Binary alloy on the pyrochlore lattice, with V₁, V₂, V₃ and V₃′

The infinite pyrochlore lattice has sites (0,0,0), (1,1,0), (1,0,1), (0,1,1), repeated with periods (2,2,0), (2,0,2) and (0,2,2), with metric R² = x² + y² + z². Each site has an occupation n = 0 or 1, and H = Σ V nᵢnⱼ, counting each pair once, with couplings labelled by symmetry class. A solute atom has n = 1, and a host atom n = 0.

class | R² | example | pairs per site
1 | 2 | (0,0,0) to (1,1,0) | 3
2 | 6 | (0,0,0) to (2,−1,1) | 6
3 | 8 | (0,0,0) to (−2,2,0), no site at its midpoint | 3
3′ | 8 | (0,0,0) to (2,2,0), a site at its midpoint | 3

Bound the least energy per site E₀ at each concentration θ from 0 to 1/3, for (V₁, V₂, V₃, V₃′) = (5, 2, 1, −1) and (8, 2, 3, −3).

With spatial averages θ = ⟨n⟩ and P = ⟨nᵢnⱼ⟩, the energy per site is E = 3V₁P₁ + 6V₂P₂ + 3V₃P₃ + 3V₃′P₃′. An inequality that holds in every state of a small cluster can be averaged over all the cluster's symmetry images. That makes it a linear constraint on these moments in any configuration, periodic or not. Below, a, b, c, … are the values on a cluster's sites, in order, and brackets give the classes of their pairs. Coexisting domains of two structures attain the chord between their points (θ, E). Kanamori's method proves a chord to be E₀ by writing E minus the chord as a sum of nonnegative terms.

For (5, 2, 1, −1), E = 15P₁ + 12P₂ + 3P₃ − 3P₃′. A search of periodic cells suggests these structures, with moments (θ, P₁, P₂, P₃, P₃′):
I: the pure host; (0, 0, 0, 0, 0); E = 0
II: solute atoms only where 5x + z ≡ 0, 2 mod 12 (24-site cell, space group Pnna); (1/6, 0, 0, 1/18, 1/9); E = −1/6
III: solute atoms only where x − y + z ≡ 2 mod 4 (4-site cell, space group R-3m); (1/4, 0, 0, 1/4, 1/4); E = 0
IV: solute atoms only where 5x + z ≡ 0, 2, 4, 6 mod 12 (24-site cell, space group Pnna); (1/3, 1/18, 1/18, 2/9, 5/18); E = 4/3

On the regular tetrahedron a (0,0,0), b (2,2,0), c (2,0,2), d (0,2,2) [bc, bd, cd in class 3; ab, ac, ad in 3′], the integer N = b+c+d−a has ⟨N⟩ = 2θ and ⟨N²⟩ = 4θ + 6P₃ − 6P₃′, so N(N−1) ≥ 0 gives L₁ = θ + 3P₃ − 3P₃′ ≥ 0.
Chord I–II is exact, as E + θ = L₁ + 15P₁ + 12P₂ ≥ 0.
On the 10-site cluster a (1,1,0), b (2,2,0), c (1,0,1), d (0,1,1), e (3,2,1), f (2,3,1), g (2,0,2), k (3,1,2), l (2,1,3), m (0,3,3), add these lines, whose means follow the arrows:
  2m − (a + b + c + e + g + k) → −4θ
  ab + ac + ad + be + bf + cd + cg + ef + ek + gk + gl + kl → 12P₁
  ae + af + ag + bc + bd + bk + ck + cl + dg + eg + el + fk → 12P₂
  ak + bg + ce + df + dl + fl → 6P₃
  −2(dm + fm + lm) → −6P₃′
Over 2¹⁰ states the least sum is −1, so L₂ = 1 − 4θ + 12P₁ + 12P₂ + 6P₃ − 6P₃′ ≥ 0.
Chord II–III is exact, as E − (2θ − 1/2) = (1/2)L₂ + 9P₁ + 6P₂ ≥ 0.
On the tetrahedron a (−1,−1,0), b (0,0,0), c (1,0,1), d (0,1,1) [ab, bc, bd, cd in 1; ac, ad in 2], N = a+b+c+d has ⟨N⟩ = 4θ and ⟨N²⟩ = 4θ + 8P₁ + 4P₂, so (N−1)(N−2) ≥ 0 gives L₃ = 1 − 4θ + 4P₁ + 2P₂ ≥ 0.
On a (0,0,0), b (1,1,0), c (2,2,0), d (1,0,1), e (0,1,1), f (2,0,2), g (0,2,2) [ab, ad, ae, bc, bd, be, de, df, eg in 1; bf, bg, cd, ce, dg, ef in 2; cf, cg, fg in 3; ac, af, ag in 3′], N = b+c+d+e+f+g−a has ⟨N⟩ = 5θ and ⟨N²⟩ = 7θ + 6P₁ + 12P₂ + 6P₃ − 6P₃′, so (N−1)(N−2) ≥ 0 gives L₄ = 1 − 4θ + 3P₁ + 6P₂ + 3P₃ − 3P₃′ ≥ 0.
Chord III–IV is exact, as E − (16θ − 4) = 3L₃ + L₄ ≥ 0.

The formation energies E − 27θ are −14/3 (II), −27/4 (III) and −23/3 (IV). A linear program at fixed θ also bounds E₀, starting from the range that the one-site moment leaves each term alone (Fréchet's inequalities). The table gives its bound at the θ of II, III and IV as larger clusters are admitted, and the worst gap there, relative to the 27/16 by which III beats a random arrangement with the same θ, which has E = 27/16.

θ | 1/6 | 1/4 | 1/3 | gap
each term alone (Fréchet) | −1/2 | −3/4 | −1 | 138%
plus L on ≤ 4 sites | −1/6 | −1/4 | 11/12 | 25%
plus L on ≤ 7 sites | −1/6 | 0 | 4/3 | 0
plus L on ≤ 10 sites | −1/6 | 0 | 4/3 | 0

For (8, 2, 3, −3), E = 24P₁ + 12P₂ + 9P₃ − 9P₃′. The candidates are:
I: θ = 0, E = 0
II: θ = 1/6, E = −1/2
V: solute atoms only at (0,0,0), (0,5,1), with periods (2,0,2), (0,2,2), (2,2,−4) (8-site cell, space group C2/c); (1/4, 0, 1/24, 1/12, 1/6); E = −1/4
VI: solute atoms only at (0,−2,−2), (2,0,−2), (1,3,−2), (0,0,0), (2,2,0), (−1,3,0), (1,5,0), (2,−1,1), (0,1,1), (3,2,1), (1,4,1), (0,−1,3), (3,0,3), (−2,1,3), (1,2,3), (1,1,4), with periods (4,4,0), (4,−4,0), (2,0,6) (48-site cell, space group C2/c); (1/3, 1/18, 1/12, 1/18, 1/6); E = 4/3

Chord I–II is exact, as E + 3θ = 3L₁ + 24P₁ + 12P₂ ≥ 0.
Chord II–V is exact, as E − (3θ − 1) = L₁ + L₂ + 12P₁ ≥ 0.
On the regular tetrahedron a (0,0,0), b (1,1,0), c (1,0,1), d (0,1,1) [all pairs in class 1], N = a+b+c+d has ⟨N⟩ = 4θ and ⟨N²⟩ = 4θ + 12P₁, so (N−1)(N−2) ≥ 0 gives L₅ = 1 − 4θ + 6P₁ ≥ 0.
Chord V–VI is exact, as E − (19θ − 5) = L₁ + 2L₄ + 3L₅ ≥ 0.
The formation energies E − 36θ are −13/2 (II), −37/4 (V) and −32/3 (VI). At θ = 1/3 the linear program's bound, with Fréchet's inequalities always kept, drops from 4/3 to 2/3 without L₁, 1 without L₄ and 1 without L₅. No other single L matters there.

The searches whose results were kept took 0.5 s, with candidate clusters and inequalities already listed.